Two bosons in a lattice of three wells, in one dimension

Two bosons (ħ = m = 1) move in the continuum between hard walls at x = ±3, in the potential v(x) = −cos(πx). They have the Rydberg-dressed repulsion w(r) = 2/[1 + (r/2)⁶]. E is the lowest level, and E′ the second level.

Bounds, including those on w and one-particle levels, are rounded outwards (lower ones down, upper ones up). Tabulated gaps come from the printed numbers.

The lowest one-particle levels are:
orbital | free wavenumber | energy to first order in v | certified at least
1 | (1/6)π | 0.137 + 0 | 0.025
2 | (1/3)π | 0.548 + 0 | 0.379
3 | (1/2)π | 1.234 − 0.500 | 0.709
4 | (2/3)π | 2.193 + 0 | 2.310
5 | (5/6)π | 3.427 + 0 | 3.480
Dropping w gives E ≥ 2 × 0.025 = 0.050, and w ≥ w(6) ≥ 0.002 raises that to 0.052.

A preliminary trial state gives E ≤ 0.8. Bazley's inequality w ≥ P[P(w + c)⁻¹P]⁻¹P − c holds for any projection P and shift c > 0. If P keeps the orbital products with energy under the cutoff 0.8 + c, all others stay at or above 0.8, and a finite matrix gives the bound. For the orbitals (1,1) alone, ⟨w⟩ ≈ 1.555 would become 1/0.8331 − 0.2 ≈ 1.000 at c = 0.2. The cutoff 1 keeps (1,1), (1,2), (1,3) and (2,2), where 1/(w + 0.2) ≈ [[0.833, 0, 0.501, −0.605], [0, 0.710, 0, 0], [0.501, 0, 1.326, −1.125], [−0.605, 0, −1.125, 2.011]]. From unrounded entries and orbital energies, H becomes [[1.4830, 0, −0.3807, 0.2780], [0, 1.6127, 0, 0], [−0.3807, 0, 2.0616, 0.7396], [0.2780, 0, 0.7396, 1.5534]], which gives 0.748. The final trial state's main configurations in the first eight orbitals have these uncertified weights.
orbitals | energy | in that matrix's lowest state | in the final trial state
(2,2) | 2 × 0.379 = 0.758 | 0.4445 | 0.4126
(1,1) | 2 × 0.025 = 0.050 | 0.2767 | 0.2945
(1,3) | 0.025 + 0.709 = 0.734 | 0.2788 | 0.2551
(3,3) | 2 × 0.709 = 1.418 | left out | 0.0357
(1,5) | 0.025 + 3.480 = 3.505 | left out | 0.0007
(2,4) | 0.379 + 2.310 = 2.689 | left out | 0.0007
(4,4) | 2 × 2.310 = 4.620 | left out | 0.0003
all others | – | under 0.0005 | 0.0004

Rayleigh–Ritz gives upper bounds, and gaps are relative to w's effect, 0.741.
c | cutoff | states | lower | upper | gap | time
0.2 | 1 | 4 | 0.74 | 0.86 | 16% | 20 ms
3 | 3.8 | 10 | 0.7903 | 0.7943 | 0.54% | 20 ms
10 | 10.8 | 29 | 0.791116 | 0.791168 | 0.0070% | 20 ms
30 | 30.8 | 85 | 0.7911275 | 0.7911281 | 8.1×10⁻⁵% | 30 ms
So 0.7911275 ≤ E ≤ 0.7911281. Even without w, the enclosures of the orbital energies would leave a gap of 2.5×10⁻⁷. The trial state has ⟨w⟩ ≈ 0.217 and largest natural occupations 1.1688, 0.8266, 0.0036, 0.0007.

The same method encloses the other states.
state | bound without w | main orbitals and weight | lower | upper | minus E
second level | 0.404 | (1,2), 72% | 1.6504065 | 1.6504085 | [0.8592784, 0.8592810]
third level | 0.734 | (1,1), 54% | 1.7237404 | 1.7237428 | [0.9326123, 0.9326153]

Other repulsions give:
w | E | E′ − E
0.2/[1 + (r/2)⁶] | [0.20134, 0.20135] | [0.35873, 0.35875]
0.5/[1 + (r/2)⁶] | [0.39694, 0.39696] | [0.38352, 0.38355]
1/[1 + (r/2)⁶] | [0.61474, 0.61475] | [0.49787, 0.49789]
3/[1 + (r/2)⁶] | [0.87719, 0.87720] | [1.18032, 1.18034]